Consistent marginals for a spin-(½, 1) Heisenberg strip with two sites, one pentagon and one hexagon per cell

Each cell n ∈ ℤ has spins aₙ and bₙ of lengths ½ and 1 (ħ = 1), and

H = Σₙ [aₙ·bₙ + bₙ·aₙ₊₁ + aₙ·aₙ₊₂].

Bound the ground-state energy per cell, e, by requiring a cluster's density matrix to look translation invariant.

Gaps and percentages come from the printed, rounded numbers, unless stated otherwise.

On the consecutive sites a₁, b₁, a₂, b₂, a₃, b₃ (written a₁…b₃), sharing each term equally among its copies gives

K = (1/3) (a₁·b₁ + a₂·b₂ + a₃·b₃) + (1/2) (b₁·a₂ + b₂·a₃) + a₁·a₃,

whose translates add up to H. The lowest sectors of K begin at −1.573 for total spin ½ (13 multiplets), −1.6803 for 3/2 (17) and −1.546 for 5/2 (12). So e ≥ −1.681 (bounds are verified and rounded outwards). Averaged over translations, the true state has the same reduced density matrix (marginal) on a₁…b₂ and a₂…b₃, and minimizing ⟨K⟩ under that condition raises the bound to −1.534. To see what matters, each row below requires one more operator to have the same mean on all its copies in the cluster. Each was picked for its gain and simplicity, from up to 13 tried at that step.

operator | copies' means in the previous optimal density matrix | e ≥ | part of the full gain so far | lost if only this row is dropped (from unrounded values)
{aₙ·bₙ, bₙ·aₙ₊₁} (anticommutator) | 1.33, 0.33 | −1.641 | 27% | 2%
{aₙ·bₙ₊₁, bₙ₊₁·aₙ₊₁} (anticommutator) | −0.24, 0.13 | −1.616 | 44% | 7%
bₙ·aₙ₊₁ | −0.73, −0.56 | −1.608 | 50% | 34%
aₙ·bₙ | −0.71, −0.60, −0.52 | −1.581 | 68% | 39%
aₙ·bₙ₊₁ | 0.24, 0.01 | −1.553 | 87% | 3%
aₙ·aₙ₊₁ | 0.105, 0.042 | −1.542 | 95% | 7%
(aₙ·bₙ₊₁)(bₙ·aₙ₊₁) | −0.030, 0.012 | −1.540 | 96% | 2%

The multipliers of these conditions add terms that cancel between translates. Rounded, they give the certificate

K′ = 0.24 a₂·b₂ + 0.76 a₃·b₃ + 0.06 b₁·a₂ + 0.94 b₂·a₃ + a₁·a₃ − 0.02 {a₁·b₁, b₁·a₂} + 0.02 {a₂·b₂, b₂·a₃} − 0.1 {a₁·b₂, b₂·a₂} + 0.1 {a₂·b₃, b₃·a₃} + 0.22 a₁·b₂ − 0.22 a₂·b₃ + 0.24 a₁·a₂ − 0.24 a₂·a₃ − 0.12 (a₁·b₂)(b₁·a₂) + 0.12 (a₂·b₃)(b₂·a₃).

The lowest sectors of K′ begin at −1.5463 for total spin ½, −1.544 for 3/2 and −1.544 for 5/2. So e ≥ −1.547. The last row's −1.540 uses the multipliers before rounding, and the full −1.534 uses all the conditions, in separate certificates.

Matrix-product states of bond dimension χ give e ≤ −1.371 (χ = 2), −1.382 (χ = 4), −1.402 (χ = 8), −1.410 (χ = 16) and −1.414 (χ = 32). The best product state found has −1.011, so the correlation energy is about 0.403. The table's three lower bounds impose no condition, equal means for the terms of H, and equal marginals. The gap from the third to −1.414 is given relative to the correlation energy.

best cluster tried of each length | states | no condition | terms of H | marginals | gap | time
a₁…a₃ | 72 | −1.75 | −1.701 | −1.701 | 71% | 0.3 s
a₁…b₃ | 216 | −1.681 | −1.642 | −1.534 | 30% | 0.09 s
b₁…b₄ | 648 | −1.617 | −1.601 | −1.497 | 21% | 0.1 s
a₁…b₄ | 1296 | −1.589 | −1.526 | −1.483 | 17% | 0.3 s
a₁…a₅ | 2592 | −1.579 | −1.491 | −1.455 | 10% | 1 s

Hence −1.455 ≤ e ≤ −1.414. The lower bound comes from the marginals on a₁…a₅, by a separate certificate that is not printed. On a₁…a₅, operators outside H close 47% of the gap left at −1.491.

uncertified mean | optimum on 6 spins | on 9 | trial state
aₙ·bₙ | −0.612 | −0.644 | −0.674
bₙ·aₙ₊₁ | −0.635 | −0.644 | −0.674
aₙ·aₙ₊₂ | −0.287 | −0.166 | −0.067
{aₙ·bₙ, bₙ·aₙ₊₁} | 0.759 | 0.777 | 0.858
{aₙ·bₙ₊₁, bₙ₊₁·aₙ₊₁} | −0.072 | −0.038 | 0.091
aₙ·bₙ₊₁ | 0.128 | 0.055 | −0.071
aₙ·aₙ₊₁ | 0.073 | 0.098 | 0.115
(aₙ·bₙ₊₁)(bₙ·aₙ₊₁) | 0.006 | 0.060 | 0.157

The optimum has entropy 2.78 bits on a₁…b₃ but 3.19 on a₁…b₂, a drop that no translation-invariant state can have. On a₁…a₅ the drop is 0.53 bits.